A vacancy with 15 nuclei, in a field

An electron spin 1/2 has H = 300 Sᶻ + Σ A S·I (model values, MHz) with 3 × ¹⁴N (I = 1, A = 60), 3 × ¹⁴N (I = 1, A = 30), 3 × ¹¹B (I = 3/2, A = 10) and 6 × ¹⁴N (I = 1, A = −50). Bound the lowest energy E at M = Sᶻ + Σ Iᶻ = −10, 0 and 12.

Bounds are rounded outwards (lower ones down, upper ones up), and the pieces' minima and the coefficients in Hψ/ψ are rounded down. Gains and percentages come from the printed bounds.

A star of bonds has no sign problem, so by Perron–Frobenius each group's total spin K is maximal in the lowest state, K = (3, 3, 9/2, 6). Give each a piece A S·K + βSᶻ − μm, with m = Sᶻ + Kᶻ. These sum to H − μM if Σβ = 300 + 3μ, and then E ≥ μM + the sum of their minima. Their lower Breit–Rabi levels are −A/4 − μm − ½√(A²(K+½)² + 2Aβm + β²), or AK/2 ± β/2 − μm in the stretched states m = ±(K+½). With μ = 0, β = (182, 91, 27, 0) gives E ≥ −196.538 − 98.269 − 39.205 − 150.000 = −484.012 at every M.

Barta's bound is E ≥ min Hψ/ψ for any ψ > 0, with the off-diagonal elements made negative. View a group as 2K qubits with n up, and take ψ = Π zⁿ. To the diagonal energy, flip-flops add −Σ|A|z(2K − n)/2 with the electron up, and −Σ|A|n/(2z) with it down.

M = −10. The basis state Sᶻ = −1/2, Kᶻ = (3, −2, −9/2, −6) gives E ≤ −(300 + 60×3 − 30×2 − 10×9/2 + 50×6)/2 = −337.5. With μ = −17.5 the minima are:
  A = 60, β = 184, at m = 1/2: −15 + 8.75 − ½√(210² + 11040 + 184²) ≥ −155.411
  A = 30, β = 159, at m = −3/2: −7.5 − 26.25 − ½√(105² − 14310 + 159²) ≥ −107.906
  A = 10, β = 45.5, at m = −5 (stretched): 22.5 − 22.75 − 87.5 ≥ −87.750
  A = −50, β = −141, at m = −13/2 (stretched): −150 + 70.5 − 113.75 ≥ −193.250
So E ≥ −155.411 − 107.906 − 87.750 − 193.250 + 175 = −369.317. With z = (1.8, 0.62, 0.15, 0.39), Hψ/ψ is at least:
  electron up, Σn = 6: −361.05 + 84n₁ + 24.3n₂ + 5.75n₃ − 15.25n₄, least at (0, 0, 0, 6): −452.55
  electron down, Σn = 7: −142.5 − 46.667n₁ − 39.194n₂ − 38.334n₃ − 39.103n₄, least at (6, 1, 0, 0): −461.696
So E ≥ −461.696 by Barta. Diagonalizing 202 states certifies [−359.48, −359.47], with ⟨Kᶻ⟩ ≈ (1.92, −1.37, −4.42, −5.70).

M = 0. The basis state Sᶻ = −1/2, Kᶻ = (3, 3, 1/2, −6) gives E ≤ −(300 + 60×3 + 30×3 + 10×1/2 + 50×6)/2 = −437.5. With μ = −4.7 the minima are:
  A = 60, β = 156, at m = 5/2: −15 + 11.75 − ½√(210² + 46800 + 156²) ≥ −172.983
  A = 30, β = 78, at m = 5/2: −7.5 + 11.75 − ½√(105² + 11700 + 78²) ≥ −80.617
  A = 10, β = 104, at m = −1: −2.5 − 4.7 − ½√(50² − 2080 + 104²) ≥ −60.200
  A = −50, β = −52.1, at m = −13/2 (stretched): −150 + 26.05 − 30.55 ≥ −154.500
So E ≥ −172.983 − 80.617 − 60.200 − 154.500 = −468.3. With z = (1.6, 1.6, 1.6, 1), Hψ/ψ is at least:
  electron up, Σn = 16: −661.5 + 78n₁ + 39n₂ + 13n₃, least at (0, 0, 4, 12): −609.5
  electron down, Σn = 17: −142.5 − 48.75n₁ − 24.375n₂ − 8.125n₃, least at (6, 6, 5, 0): −621.875
So E ≥ −621.875 by Barta. Diagonalizing 870 states certifies [−449.52, −449.51], with ⟨Kᶻ⟩ ≈ (2.89, 2.89, 0.57, −5.87).

M = 12. The basis state Sᶻ = −1/2, Kᶻ = (3, 3, 9/2, 2) gives E ≤ −(300 + 60×3 + 30×3 + 10×9/2 − 50×2)/2 = −257.5. With μ = 23 the minima are:
  A = 60, β = −6, at m = 5/2: −15 − 57.5 − ½√(210² − 1800 + 6²) ≥ −175.379
  A = 30, β = −3, at m = 5/2: −7.5 − 57.5 − ½√(105² − 450 + 3²) ≥ −116.440
  A = 10, β = −11, at m = 4: −2.5 − 92 − ½√(50² − 880 + 11²) ≥ −115.363
  A = −50, β = 389, at m = 3/2: 12.5 − 34.5 − ½√(325² − 58350 + 389²) ≥ −244.821
So E ≥ −175.379 − 116.440 − 115.363 − 244.821 + 276 = −376.003. With z = (2.59, 6.18, 20.6, 5.31), Hψ/ψ is at least:
  electron up, Σn = 28: −3399.9 + 107.7n₁ + 107.7n₂ + 108n₃ + 107.75n₄, least at (6, 6, 4, 12): −382.5
  electron down, Σn = 29: −142.5 − 41.584n₁ − 17.428n₂ − 5.243n₃ + 20.291n₄, least at (6, 6, 9, 8): −381.431
So E ≥ −382.5 by Barta. Diagonalizing 91 states certifies [−323.93, −323.92], with ⟨Kᶻ⟩ ≈ (2.75, 2.89, 4.47, 2.25).

Each bound's distance from the upper end of E's enclosure, relative to that end's gain below the basis state. The last two bounds optimize a log ψ that is quadratic in the n's:
M | gain | pieces | Barta | quadratic, lower | quadratic, upper
−10 | 21.97 | 45% | 465% | −364.10 (21%) | −359.23 (1.1%)
0 | 12.01 | 156% | 1435% | −458.29 (73%) | −449.32 (1.6%)
12 | 66.42 | 78% | 88% | −332.03 (12%) | −323.78 (0.21%)